Building the Kantorovich potential of three electrons on 9 sites of a triangular lattice

A finite lattice model has three electrons, at most one per site. Along two unit vectors at 60°, the sites are A (1,0), B (2,0), C (0,1), D (1,1), E (2,1), F (3,1), G (0,2), H (1,2), J (2,2):

   A B
  C D E F
   G H J

The Coulomb pair energy 60/r is rounded to w = 60, 35, 30, 23, 20 at squared distances r² = 1, 3, 4, 7, 9. The mean occupations are ρ = A 0.6, B 0.3, C 0.3, D 0.3, E 0.7, F 0.2, G 0.2, H 0.2, J 0.2. A plan is a mixture of configurations (lists of occupied sites) with these means, and V is the least mean repulsion of any plan. No quantum state with these occupations has less.

The pair energies are
   B  C  D  E  F  G  H  J
A 60 60 60 35 23 35 30 23
B    35 60 60 35 30 35 30
C       60 30 20 60 35 23
D          60 30 60 60 35
E             60 35 60 60
F                23 35 60
G                   60 30
H                      60

Given any potential u on the sites, call a configuration's repulsion minus its sum of u its net energy. If c is the lowest of the 84 net energies, averaging gives V ≥ c + Σ u_i ρ_i. Start from the Hartree potential Σ_{j≠i} w_ij ρ_j, rounded: u = A 101, B 133, C 113, D 151, E 109, F 105, G 113, H 130, J 112. The lowest are BCH, BDJ, with c = 105 − 133 − 113 − 130 = −271, so V ≥ −271 + 348 = 77.

If every lowest configuration has at most k electrons in a set S, but ρ(S) > k, raising u on S by δ gains δ(ρ(S) − k), until a fuller configuration ties. Each step scans many sets for an S with a large gain. It lists the configurations that are lowest, then one that ties with them soonest and its present net energy.
1. S = AE has ρ = 1.3 but gets none from BCH, BDJ. AFH has 1 there, at 88 − 101 − 105 − 130 = −248, so δ = 23. Now u = (124, 133, 113, 151, 132, 105, 113, 130, 112), c = −271, V ≥ 106.9.
2. S = E has ρ = 0.7 but gets none from AFH, BCH, BDJ. AEG has 1 there, at 105 − 124 − 132 − 113 = −264, so δ = 7. Now u = (124, 133, 113, 151, 139, 105, 113, 130, 112), c = −271, V ≥ 111.8.
3. S = CDE has ρ = 1.3 but gets at most 1 from AEG, AFH, BCH, BDJ. CDE has 3 there, at 150 − 113 − 151 − 139 = −253, so δ = 18/2 = 9. Now u = (124, 133, 122, 160, 148, 105, 113, 130, 112), c = −280, V ≥ 114.5.
4. S = EFJ has ρ = 1.1 but gets at most 1 from AEG, BCH, BDJ, CDE. CEJ has 2 there, at 113 − 122 − 148 − 112 = −269, so δ = 11. Now u = (124, 133, 122, 160, 159, 116, 113, 130, 123), c = −291, V ≥ 115.6.
5. S = FH has ρ = 0.4 but gets none from AEG, BDJ, CDE, CEJ. AEH has 1 there, at 125 − 124 − 159 − 130 = −288, so δ = 3. Now u = (124, 133, 122, 160, 159, 119, 113, 133, 123), c = −291, V ≥ 116.8.
6. S = ABC has ρ = 1.2 but gets 1 from AEG, AEH, BDJ, CDE, CDF, CEJ. BCJ has 2 there, at 88 − 133 − 122 − 123 = −290, so δ = 1. Now u = (125, 134, 123, 160, 159, 119, 113, 133, 123), c = −292, V ≥ 117.
7. S = BEF has ρ = 1.2 but gets 1 from AEG, AEH, BCJ, BDJ, CDE, CDF, CEJ. BCE has 2 there, at 125 − 134 − 123 − 159 = −291, so δ = 1. Now u = (125, 135, 123, 160, 160, 120, 113, 133, 123), c = −293, V ≥ 117.2.
8. S = ABF has ρ = 1.1 but gets at most 1 from AEG, AEH, BCE, BCJ, BDJ, CDE, CDF, CEF, CEJ. ADF has 2 there, at 113 − 125 − 160 − 120 = −292, so δ = 1. Now u = (126, 136, 123, 160, 160, 121, 113, 133, 123), c = −294, V ≥ 117.3.
9. S = ACDEJ has ρ = 2.1 but gets 2 from ADF, AEG, AEH, BCE, BCJ, BDJ, CDF, CEF. CDE has 3 there, at 150 − 123 − 160 − 160 = −293, so δ = 1. Now u = (127, 136, 124, 161, 161, 121, 113, 133, 124), c = −296, V ≥ 117.4.

The lowest configurations can now be mixed into ρ, and such a plan attains the bound:
probability | configuration | repulsion | sum of u
0.2 | ADF | 60 + 23 + 30 = 113 | 409
0.2 | AEG | 35 + 35 + 35 = 105 | 401
0.2 | AEH | 35 + 30 + 60 = 125 | 421
0.2 | BCE | 35 + 60 + 30 = 125 | 421
0.1 | BDJ | 60 + 30 + 35 = 125 | 421
0.1 | CEJ | 30 + 23 + 60 = 113 | 409
Hence V = 0.2·113 + 0.2·105 + 0.2·125 + 0.2·125 + 0.1·125 + 0.1·113 = 117.4, which is 56.47 below the mean field, Σ_{i<j} w_ij ρ_i ρ_j = 173.87. Relative to that 56.47, the gap was 72% initially, 9.9% after step 2, 1.1% after step 5, 0.35% after step 7 and 0.18% after step 8.

Since c doesn't depend on ρ, the same u is a tangent bound for every other density:
charge moved | tangent bound | exact | an optimal plan
0.1 from G to E | 117.4 + 0.1·48 = 122.2 | 122.6 | 0.2 AEH + 0.2 BCE + 0.1 ADE + 0.1 ADF + 0.1 AEG + 0.1 AEJ + 0.1 BDJ + 0.1 CEF
0.1 from J to C | 117.4 + 0.1·0 = 117.4 | 117.4 | 0.2 ADF + 0.2 AEG + 0.2 AEH + 0.2 BCE + 0.1 BCJ + 0.1 CDE
0.2 from B to H | 117.4 − 0.2·3 = 116.8 | 116.8 | 0.4 AEH + 0.2 AEG + 0.2 CDF + 0.1 BDJ + 0.1 CEJ
0.3 from C to H | 117.4 + 0.3·9 = 120.1 | 121.5 | 0.4 AEH + 0.2 AEG + 0.2 BDJ + 0.1 BFH + 0.1 DEF